Bounds on the spin states of a linear bridge between formally t₂g⁴ and t₂g⁵ ions

The cluster has eight orbitals and 13 electrons, with model parameters in eV:
- ion A: orbitals xz, yz and xy at ε = −9.4, with xz and yz raised by 0.5; U = 5, J = 0.8
- ligand L: orbitals x and y at ε = −6; U = 3, J = 0.6
- ion B: orbitals xz, yz and xy at ε = −12, with xz and yz raised by 0.5; U = 5, J = 0.8
Each atom has Σ εᵢnᵢ + U Σ nᵢ↑nᵢ↓, plus Kanamori's (U − 5J/2)nᵢnⱼ − 2J Sᵢ·Sⱼ + J(c†ᵢ↑c†ᵢ↓cⱼ↓cⱼ↑ + h.c.) for each pair of its orbitals. The hopping −t Σσ (c†ᵢσ cⱼσ + h.c.) has t = 0.7 for A(xz)–L(x), A(yz)–L(y), B(xz)–L(x) and B(yz)–L(y).

E(S) is this finite model's lowest energy with total spin S, measured from −53.5 eV, the rounded minimum without hopping. Which spin is lowest, and how much of the Hilbert space does a proof need?

Bounds are rounded outwards (lower ones down, upper ones up, after a tiny safety margin that can shift even round values). Unless stated otherwise, differences and percentages come from the printed numbers.

Write n(s) for an atom with n electrons and spin s. The atomic multiplets used below are
- A: 4(1) at −17; 4(0) at −15.4, −14.836 and −12.564; 5(1/2) at −11.5
- L: 2(1) at −10.8; 2(0) at −9.6 and −8.4; 3(1/2) at −12; 4(0) at −12
- B: 4(1) at −27.4; 4(0) at −25.8, −25.236 and −22.964; 5(1/2) at −24.5; 6(0) at −19

Sort the states of spin S into classes by the multiplet on each atom. If a state's parts have lengths xₖ, then ⟨H⟩ ≥ Σ fₖxₖ² − 2Σ τₖₗxₖxₗ, where fₖ is class k's atomic energy and τₖₗ, for l < k, is the norm of the hopping between two classes. So this comparison matrix's lowest eigenvalue bounds E(S) from below. H also conserves the parity of the electron count in each of {A(xz), L(x), B(xz)}, {A(yz), L(y), B(yz)}, A(xy) and B(xy), so each parity sector can have its own matrix, and E(S) is at least the least of their bounds. Numerically a lowest state lies in (even, odd, even, even) for S = 1/2 and 3/2. There the matrix has 28 classes for S = 1/2 and seven classes for S = 3/2, of which the table lists the main ones.

class | A L B | f | τ to earlier rows, S = 1/2 | τ to earlier rows, S = 3/2 | x² at the bound, S = 1/2 | true weight
1 | 4(1) 4(0) 5(1/2) | 0 | – | – | 0.884 | 0.951
2 | 4(0) 4(0) 5(1/2) | 1.6 | – | no such state | 0.018 | 0.00002
3 | 4(0) 4(0) 5(1/2) | 2.164 | – | no such state | 0.006 | <10⁻⁵
4 | 5(1/2) 4(0) 4(1) | 2.6 | – | – | 0.007 | 0.0003
5 | 5(1/2) 4(0) 4(0) | 4.2 | – | no such state | 0.003 | 0.0006
6 | 4(0) 4(0) 5(1/2) | 4.436 | – | no such state | 0.001 | <10⁻⁵
7 | 5(1/2) 4(0) 4(0) | 4.764 | – | no such state | 0.001 | 0.0001
8 | 4(1) 3(1/2) 6(0) | 5.5 | 0.700 to 1 | 0.700 to 1 | 0.015 | 0.016
9 | 5(1/2) 3(1/2) 5(1/2) | 5.5 | 0.990 to 1, 0.990 to 2, 0.730 to 3, 0.990 to 4, 0.990 to 5, 0.668 to 6, 0.730 to 7 | 0.990 to 1, 0.990 to 4 | 0.060 | 0.031
10 | 5(1/2) 4(0) 4(0) | 7.036 | 0.668 to 9 | no such state | 0.0005 | 0.00005
11 | 4(0) 3(1/2) 6(0) | 7.1 | 0.700 to 2 | no such state | 0.0005 | 0.00001
12 | 5(1/2) 2(1) 6(0) | 12.2 | 0.350 to 8, 0.990 to 9, 0.857 to 11 | 0.700 to 8, 0.990 to 9 | 0.0006 | 0.00006
13 | 5(1/2) 2(0) 6(0) | 13.4 | 0.857 to 8, 0.990 to 9, 0.700 to 11 | no such state | 0.0007 | 0.0003
14 | 5(1/2) 2(0) 6(0) | 14.6 | 0.606 to 8, 0.990 to 9, 0.495 to 11 | no such state | 0.0005 | 0.0001
the rest | … | … | … | … | 0.002 | 0.0005

With their entries unrounded, the whole matrices' lowest eigenvalues are at least −0.3508 and −0.2736. Next, keep all states below a cut in f. Alone they give an upper bound. Keeping their coupling to the rest, whose own block is replaced by floors from its comparison matrix, gives a lower bound. For S = 1/2 the cuts keep 7, 26, 74, 116 and 157 of 168 states. The last row is a verified diagonalization, and the others took 0.4 s in all.

method | E(1/2) | E(3/2)
classes by charge alone | ≥ −0.2824 | ≥ −0.2798
classes by multiplet | ≥ −0.3508 | ≥ −0.2736
classes by multiplet and parity | ≥ −0.3508 | ≥ −0.2736
cut at 1 eV | [−0.351, 0.001] | [−0.274, 0.001]
cut at 3 eV | [−0.351, 0.001] | [−0.274, 0.001]
cut at 6 eV | [−0.2816, −0.2604] | [−0.2625, −0.2579]
cut at 10 eV | [−0.2717, −0.2612] | [−0.2625, −0.2579]
cut at 16 eV | [−0.2690, −0.2688] | [−0.2625, −0.2624]
all states | [−0.26890, −0.26889] | [−0.26244, −0.26243]

For S = 1/2 the multiplet bound in the sector shown misses the last row's upper end by 0.08191 eV, or 30% of |E(1/2)|, which measures the gain from hopping. Making the true state's couplings between classes all negative accounts for 0.1% of the unrounded slack; that part is interference around loops of classes. Finer classes needn't help: for S = 1/2, splitting the charge classes by multiplet lowers the bound. The ground state is a doublet, and the quartet is 6.45 to 6.47 meV higher. Given its upper bound, the rows down to the cut at 6 eV already exclude the other spin shown.

With every hopping scaled, the bound by multiplet and parity and a numerical eigenvector give these brackets.

factor | E(1/2) | E(3/2) | width/|E(1/2)|
0.25 | [−0.01697, −0.01671] | [−0.01674, −0.01668] | 1.6%
0.5 | [−0.0713, −0.0669] | [−0.06726, −0.06649] | 6.6%
1.5 | [−1.065, −0.609] | [−0.628, −0.578] | 75%
2 | [−2.294, −1.093] | [−1.130, −1.003] | 110%